Replacing the long-range repulsion in a nine-dot piece of the square lattice by a short-range lower bound

The dots, with one orbital each, lie on a square grid:

 1   2
 3   4   5   6
     7   8   9

The 11 nearest-neighbour bonds are 1–2, 3–4–5–6, 7–8–9, 1–3, 2–4, 4–7, 5–8 and 6–9. The Hamiltonian is H = −t Σ hᵢⱼ + U Σ nᵢ↑nᵢ↓ + Σ Vᵢⱼnᵢnⱼ, where hᵢⱼ = Σσ (c†ᵢσ cⱼσ + h.c.) hops along a bond. Here t = 1 and U = 6, so energies are in units of t. The last sum has each pair of dots once. At r spacings apart, Vᵢⱼ is 2/r rounded to 0.01.

E₀ is the lowest energy of this finite extended Hubbard model with five electrons. How much of the repulsion can a short-range model keep, while staying below it as an operator?

Bounds are rounded outwards (lower ones down, upper ones up), and the uniform repulsion W is rounded down. Errors come from the printed numbers.

Up to one-body terms the repulsion is ½Σᵢⱼ Vᵢⱼnᵢnⱼ, with Vᵢᵢ = U. Some of its rows are:
dot 1: 6.00, 2.00, 2.00, 1.41, 0.89, 0.63, 0.89, 0.71, 0.55
dot 2: 2.00, 6.00, 1.41, 2.00, 1.41, 0.89, 1.00, 0.89, 0.71
dot 3: 2.00, 1.41, 6.00, 2.00, 1.00, 0.67, 1.41, 0.89, 0.63
dot 4: 1.41, 2.00, 2.00, 6.00, 2.00, 1.00, 2.00, 1.41, 0.89
dot 5: 0.89, 1.41, 1.00, 2.00, 6.00, 2.00, 1.41, 2.00, 1.41
dot 6: 0.63, 0.89, 0.67, 1.00, 2.00, 6.00, 0.89, 1.41, 2.00
dot 7: 0.89, 1.00, 1.41, 2.00, 1.41, 0.89, 6.00, 2.00, 1.00
dot 8: 0.71, 0.89, 0.89, 1.41, 2.00, 1.41, 2.00, 6.00, 2.00

Put xᵢ = nᵢ − ρᵢ, with ρ = (0.69, 0.52, 0.54, 0.38, 0.35, 0.69, 0.7, 0.45, 0.68) rounded from the density of H's numerical ground state and adjusted so that Σxᵢ = 0; all eigenvalues below are on such neutral vectors. If V − W is positive semidefinite on them, dropping ½x·(V − W)x can only lower the energy. This is Onsager's argument, and it leaves the repulsion W and a one-body potential. The simpler model's ground state, tried in the full H, also gives an upper bound. A uniform on-site W can be as large as V's least eigenvalue, 3.179, whose charge pattern is (0.14, −0.17, −0.19, 0.52, −0.47, 0.31, −0.30, 0.42, −0.25). With W = 3.17, the dropped term's mean in H's numerical ground state is spread over V's eigenvectors as follows.

eigenvalue v | ⟨x²⟩ along it | ½(v − 3.17)⟨x²⟩
3.179 | 0.4411 | 0.002
3.421 | 0.4562 | 0.057
3.905 | 0.3599 | 0.132
3.995 | 0.3541 | 0.146
4.438 | 0.3318 | 0.210
4.963 | 0.2919 | 0.262
5.704 | 0.2004 | 0.254
7.859 | 0.0618 | 0.145

A small semidefinite program then chooses, for each of three ranges, a W that is positive semidefinite on neutral vectors and makes that mean nearly least, and V − W ⪰ 0 is checked exactly after rounding. The table has each entry where some W isn't 0.

dot or pair | V | W on-site | W up to one bond | W up to two bonds
1 | 6.00 | 3.12 | 4.97 | 5.35
2 | 6.00 | 3.87 | 4.42 | 4.93
3 | 6.00 | 3.82 | 4.09 | 5.09
4 | 6.00 | 2.64 | 3.70 | 4.63
5 | 6.00 | 3.37 | 3.85 | 4.82
6 | 6.00 | 3.15 | 4.84 | 5.26
7 | 6.00 | 4.05 | 4.25 | 4.80
8 | 6.00 | 2.46 | 3.90 | 5.11
9 | 6.00 | 3.87 | 4.71 | 5.52
1–2 | 2.00 | 0 | 0.86 | 1.20
1–3 | 2.00 | 0 | 0.65 | 1.29
2–4 | 2.00 | 0 | 0.35 | 0.82
3–4 | 2.00 | 0 | 0.07 | 0.89
4–5 | 2.00 | 0 | 0.41 | 0.74
4–7 | 2.00 | 0 | 0.23 | 0.73
5–6 | 2.00 | 0 | 0.53 | 1.07
5–8 | 2.00 | 0 | 0.14 | 1.01
6–9 | 2.00 | 0 | 0.85 | 1.47
7–8 | 2.00 | 0 | 0.42 | 0.97
8–9 | 2.00 | 0 | 0.48 | 1.38
1–4 | 1.41 | 0 | 0 | 0.43
2–3 | 1.41 | 0 | 0 | 0.53
2–5 | 1.41 | 0 | 0 | 0.30
2–7 | 1.00 | 0 | 0 | −0.08
3–5 | 1.00 | 0 | 0 | 0.01
3–7 | 1.41 | 0 | 0 | 0.38
4–6 | 1.00 | 0 | 0 | 0.01
4–8 | 1.41 | 0 | 0 | 0.30
5–7 | 1.41 | 0 | 0 | 0.24
5–9 | 1.41 | 0 | 0 | 0.61
6–8 | 1.41 | 0 | 0 | 0.73
7–9 | 1.00 | 0 | 0 | 0.20

Each interacting model's energy is certified by Cholesky factorization in every spin sector, in about 1.1 s. The best determinant found gives 5.124, which is 0.910 above the last row's upper bound. Errors are measured from that bound, as shares of this correlation energy.

W | largest eigenvalue of V − W | dropped term's mean in H's state | Σ⟨nᵢ↑nᵢ↓⟩ in the simpler model | E₀ ≥ | E₀ ≤ | lower bound's error
none (Hartree) | 7.86 | 5.166 | 0.67 | −2.081 | 5.857 | 692%
uniform on-site | 4.69 | 1.208 | 0.29 | 2.905 | 4.331 | 144%
on-site | 4.54 | 0.974 | 0.27 | 3.152 | 4.319 | 117%
up to one bond | 2.54 | 0.301 | 0.23 | 3.897 | 4.232 | 35%
up to two bonds | 0.25 | 0.064 | 0.22 | 4.149 | 4.215 | 7.1%
all of V | 0.00 | 0.000 | 0.22 | 4.213 | 4.214 | –

Cutting V off in the fluctuations x, while keeping the one-body potential, isn't safe. Taking U alone or U and the bonds' Vᵢⱼ as W leaves least eigenvalues of −2.82 and −2.23 in V − W, and gives energies of about 6.380 and 4.290, both above E₀.